Weighted clusters for the spin-1/2 Heisenberg model in a field on a six-coordinated trigonal net, J = (0.8, 0.5, 1), h = 1.2

Spins 1/2 sit on an infinite six-coordinated trigonal net. Its 3D cell has three sites (A1 to A3), and A2(0,1,0) is A2 shifted by (0,1,0) cells. Each cell's nine bonds form three symmetry classes:
class 1, J₁ = 0.8: A1–A2, A1–A3, A2–A3 (making triangles)
class 2, J₂ = 0.5: A1–A2(0,1,0), A1–A3(1,1,1), A2–A3(1,0,0) (making chains)
class 3, J₃ = 1: A1–A1(0,0,1), A2–A2(0,0,1), A3–A3(0,0,1) (making chains)
H = Σ J Sᵢ·Sⱼ − h Σ Sᶻᵢ counts each bond once, with h = 1.2 and ħ = 1. Bound the ground-state energy per site, e.

Bounds are rounded outwards (lower ones down, upper ones up). Unless stated otherwise, gaps and percentages come from the printed numbers.

Let c₁, c₂, c₃ be the means of ⟨S·S⟩ over each class and m that of ⟨Sᶻ⟩ over the sites. Then e = 0.8 c₁ + 0.5 c₂ + c₃ − 1.2 m. Let each bond take the field (6/23)|J| from each end. One bond splits by its total Sᶻ, with levels −0.6, 0.2, −1/115, 47/115 in class 1; −0.375, 0.125, −1/184, 47/184 in class 2; −0.75, 0.25, −1/92, 47/92 in class 3. Term by term, e ≥ −0.6 − 0.375 − 0.75 = −1.7250.

Any state bounds e from above. These repeat a unit along the given cell vectors, perhaps with commuting or disjoint gates on top, so that interval arithmetic can evaluate them on the infinite lattice.
optimized unit | repeated by | e ≤
twelve unentangled spins | (1,2,1) (1,0,0) (0,0,2) | −0.5459
twelve spins with 36 commuting gates exp(−iθSᶻSᶻ), one a bond, in local axes | (1,2,1) (1,0,0) (0,0,2) | −0.6444
two 12-site clusters | (1,2,2) (1,0,2) (1,0,−2) | −0.6269
two 12-site clusters joined by six 4-site gates | (1,2,2) (1,0,2) (1,0,−2) | −0.6512

For Anderson's cluster bound, spread one cell's total couplings, 2.4 for c₁, 1.5 for c₂, 3 for c₃ and −3.6 for m, over the matching terms in a cluster, to make an operator W. Averaged over its symmetry copies, ⟨W⟩ = 3e in the ground state, so e ≥ λ/3 for its lowest eigenvalue λ. The weights can be tuned, and other terms added with weights that cancel over equivalent places, since neither changes that average. These are five of 38 clusters tried with tuned weights, each the best trade-off of bound and simplicity in its size range, except IV, picked as a weaker contrast:
I, a square with four of its 14 neighbours: A1, A1(0,0,−1), A3(1,1,0), A2(0,1,0), A2, A3(0,0,−1), A3, A2(0,0,−1)
II, A1 with its six neighbours and two further sites: A1, A2, A3, A1(0,0,1), A1(0,0,−1), A2(0,1,0), A3(1,1,1), A2(0,1,1), A3(1,1,0)
III, A1 with its six neighbours and four further sites: A1, A2, A3, A1(0,0,1), A1(0,0,−1), A2(0,1,0), A3(1,1,1), A2(0,1,1), A3(1,1,0), A2(0,1,−1), A3(1,1,2)
IV, a class-3 bond with eight of its ten neighbours and two further sites: A1, A1(0,0,1), A3, A2(0,0,1), A2, A3(0,0,1), A2(0,1,1), A3(1,1,1), A2(0,1,0), A3(1,1,2), A3(0,0,−1), A2(0,0,2)
V, a square with ten of its 14 neighbours: A1, A1(0,0,−1), A3(1,1,0), A2(0,1,0), A2, A3(0,0,−1), A3, A2(0,0,−1), A2(0,1,−1), A3(1,1,1), A2(0,1,1), A3(1,1,−1), A1(0,0,1), A1(0,0,−2)

The table has certified lower bounds on e, with the number of free weights in brackets. The gap is from a row's best bound to the best trial state's energy, relative to that energy's magnitude, 0.6512.
cluster | sites | bonds by class | equal weights | tuned weights | added pair terms | added three-site terms | gap | seconds
I | 8 | 6+3+3 | −0.9815 | −0.8966 (7) | −0.8899 (19) | −0.8717 (46) | 34% | 1
II | 9 | 3+6+4 | −0.9347 | −0.7665 (8) | −0.7562 (22) | −0.7505 (63) | 15% | 3
III | 11 | 3+8+6 | −0.8750 | −0.7605 (11) | −0.7500 (37) | −0.7437 (150) | 14% | 27
IV | 12 | 6+5+7 | −0.8789 | −0.8014 (12) | −0.7931 (44) | −0.7829 (163) | 20% | 27
V | 14 | 6+9+9 | −0.8116 | −0.7424 (16) | −0.7260 (70) | not run | 11% | 45
On V, tuned weights close 43% of the gap from −0.8116 and added pair terms 10%. The 11 sites of III beat the 12 of IV by 0.0392.

Number the sites of III from 1 to 11. Each row's terms share its weight evenly.
for | terms | equal weight | mean in a ground state of that W | tuned weight
c₁ | 1–2, 1–3 | 1.6 | 0.000 | 1.946
c₁ | 2–3 | 0.8 | −0.750 | 0.454
c₂ | 1–6, 1–7 | 0.375 | −0.154 | 1.503
c₂ | 4–8, 5–9 | 0.375 | −0.054 | −0.027
c₂ | 4–11, 5–10 | 0.375 | −0.050 | −0.02
c₂ | 6–9, 7–8 | 0.375 | −0.189 | 0.044
c₃ | 1–4, 1–5 | 1 | −0.446 | 2.537
c₃ | 6–8, 7–9 | 1 | −0.453 | 0.233
c₃ | 6–10, 7–11 | 1 | −0.467 | 0.23
m | 1 | −18/55 | 0.007 | −1.824
m | 2, 3 | −36/55 | 0.000 | −0.39
m | 4, 5 | −36/55 | 0.240 | −0.71
m | 6, 7 | −36/55 | −0.122 | −0.536
m | 8, 9 | −36/55 | 0.311 | −0.075
m | 10, 11 | −36/55 | 0.317 | −0.065
Equal weights let c₁ be −0.750 on 2–3 but 0.000 on the equivalent 1–2. Tuning gives these two terms the weights 0.45 and 0.97, and both means become −0.175 in a mixture of the tuned W's lowest states. For total Sᶻ = −1/2, 1/2, 3/2, 5/2, 7/2, W's lowest levels are −2.2538, −2.2814, −2.2814, −2.2638, −2.2112, and no other sector goes below the least of them. With these rounded weights, interval Cholesky factorization proves W ≥ −2.2815, so e ≥ −0.7605.

That optimum still tells apart operators that the lattice makes equivalent. Added terms equalize the sets (a), (b) and (c) in turn, each the best of up to four tried, using six of the 26 further free weights.
set | added terms | mean just before its turn | weight
(a) | SˣSˣ + SʸSʸ on 1–2, 1–3 | −0.144 | −0.295
(a) | SˣSˣ + SʸSʸ on 2–3 | −0.086 | 0.295
(b) | SˣSˣ + SʸSʸ on 1–8, 1–9 | 0.148 | −0.314
(b) | SˣSˣ + SʸSʸ on 4–7, 5–6 | 0.187 | 0.228
(b) | SˣSˣ + SʸSʸ on 6–7 | 0.171 | −0.047
(b) | SˣSˣ + SʸSʸ on 8–11, 9–10 | 0.198 | 0.133
(c) | SˣSˣ + SʸSʸ on 1–10, 1–11 | 0.137 | −0.254
(c) | SˣSˣ + SʸSʸ on 4–6, 5–7 | 0.164 | 0.218
(c) | SˣSˣ + SʸSʸ on 8–9 | 0.202 | 0.036
The 15 earlier weights are now 2.157, 0.243, 1.443, −0.014, 0.002, 0.069, 2.594, 0.203, 0.203, −1.837, −0.268, −0.776, −0.517, −0.115, −0.087. With this rounding, W ≥ −2.2591, so e ≥ −0.7531, a gain of 0.0074. With unrounded weights, the three steps bring 43.1%, 40.4% and 16.5% of the gain. The table's −0.7500 comes from a separate certificate, with all 37 free weights tuned to seven decimals.

The best lower bound is the table's entry for V with added pair terms, whose certificate isn't printed. So −0.7260 ≤ e ≤ −0.6512, which is 0.1053 to 0.1801 below the unentangled state's −0.5459. Diagonalizing 12 sites with periods (1,1,−1) (1,0,1) (0,1,2) gives an uncertified −0.6873.
uncertified mean | optimum of cluster V | best trial state | difference × coefficient in e
c₁ | −0.1665 | −0.1288 | 0.0302
c₂ | −0.2453 | −0.1686 | 0.0384
c₃ | −0.3632 | −0.3288 | 0.0344
m | 0.0891 | 0.1126 | −0.0282
The last column adds up to 0.0748, which is cluster V's gap.

Retuning cluster III, without added terms, at other values of h gives these bounds, beside its uncertified means:
h | e ≥ | c₁ | c₂ | c₃ | m
0.45 | −0.7030 | −0.18 | −0.28 | −0.40 | 0.04
0.7 | −0.7164 | −0.18 | −0.27 | −0.39 | 0.06
0.95 | −0.7355 | −0.18 | −0.25 | −0.38 | 0.09
1.45 | −0.7916 | −0.17 | −0.22 | −0.35 | 0.14
1.7 | −0.8277 | −0.16 | −0.20 | −0.33 | 0.16
2.2 | −0.9177 | −0.14 | −0.17 | −0.30 | 0.19
Used as a trial state at another h, the original ground state has energy e + (−m)(h − 1.2), which can't be below that row's bound. Since e ≤ −0.6512, h = 2.2 gives m ≤ (−0.9177 + 0.6512)/(−1) ≤ 0.267 and h = 0.45 gives m ≥ (−0.7030 + 0.6512)/0.75 ≥ −0.070.